Barta and Temple with polynomials for a linear-plus-quadratic potential in a ball

A particle in the unit ball, with ψ = 0 on the boundary, has H = −∇² + V with V = 12r − 2r² (ħ²/2m = 1). E₀ is its lowest energy with angular momentum ℓ = 2. Enclose E₀.

Bounds are rounded outwards (lower ones down, upper ones up), the second level without V is rounded down, and energy variances are rounded up. Gaps and percentages come from the rounded numbers as printed.

Writing ψ = r²Yf(r), with Y a spherical harmonic, makes f a radial function in 7 dimensions, with ∇²f = f″ + 6f′/r and weight r⁶.

If f > 0 inside, Barta's inequality gives E₀ ≥ inf U, where U = Hf/f.

For f = (1 − r)(1 − 3r/4) = 1 − 7r/4 + 3r²/4, Hf = 21/(2r) − 21/2 + 12r − 23r² + 25r³/2 − 3r⁴/2, and
  r(4 − 3r)(U − 153/4) = 42 − 153r + 651r²/4 − 44r³ + 6r⁴ = 6(r² − 11r/3 + 11/6)² + (721/12)(r − 62/103)² + 13/206 ≥ 0
so E₀ ≥ 153/4 = 38.25.

Without V the second level of this sector is j² > 82, with j the second zero of the Bessel function of order 5/2. As
  V = 12r − 2r² = r(12 − 2r) ≥ 0
H's second level is E₁ ≥ 82 = ρ. If E₁ ≥ ρ, then (H − E₀)(H − ρ) ≥ 0, so a state of mean energy η < ρ and variance σ² gives Temple's bounds η − σ²/(ρ − η) ≤ E₀ ≤ η.

For f = 1 − 7r/4 + 3r²/4, (H − 40)f = 21/(2r) − 101/2 + 82r − 53r² + 25r³/2 − 3r⁴/2. Averaging over the normalized measure, ⟨rⁿ⟩ = 7/(n + 7). Then
  ‖f‖² = ⟨1 − 7r/2 + 73r²/16 − 21r³/8 + 9r⁴/16⟩ = 1 − 49/16 + 511/144 − 147/80 + 63/176 = 13/1980
  (f, (H − 40)f) = ⟨21/(2r) − 551/8 + 713r/4 − 1875r²/8 + 667r³/4 − 505r⁴/8 + 12r⁵ − 9r⁶/8⟩ = 49/4 − 551/8 + 4991/32 − 4375/24 + 4669/40 − 3535/88 + 7 − 63/104 = 59/68640
  ‖(H − 40)f‖² = ⟨441/(4r²) − 2121/(2r) + 17089/4 − 9395r + 24679r²/2 − 9986r³ + 10021r⁴/2 − 1571r⁵ + 1261r⁶/4 − 75r⁷/2 + 9r⁸/4⟩ = 3087/20 − 4949/4 + 17089/4 − 65765/8 + 172753/18 − 34951/5 + 6377/2 − 10997/12 + 679/4 − 75/4 + 21/20 = 17/360
so η = 40 + (59/68640)/(13/1980) = 54257/1352 and σ² = (17/360)/(13/1980) − (177/1352)² < 7.18. Thus E₀ ≥ 54257/1352 − 7.18/(82 − 54257/1352) > 39.959.

So 39.959 ≤ E₀ ≤ 40.131, a gap of 0.52% of the kinetic energy (33.3). Numerically (uncertified) E₀ ≈ 40.0749. On the same scale the lower bounds 38.250 and 39.959 miss it by 5.5% and 0.35%, and the upper by 0.17%.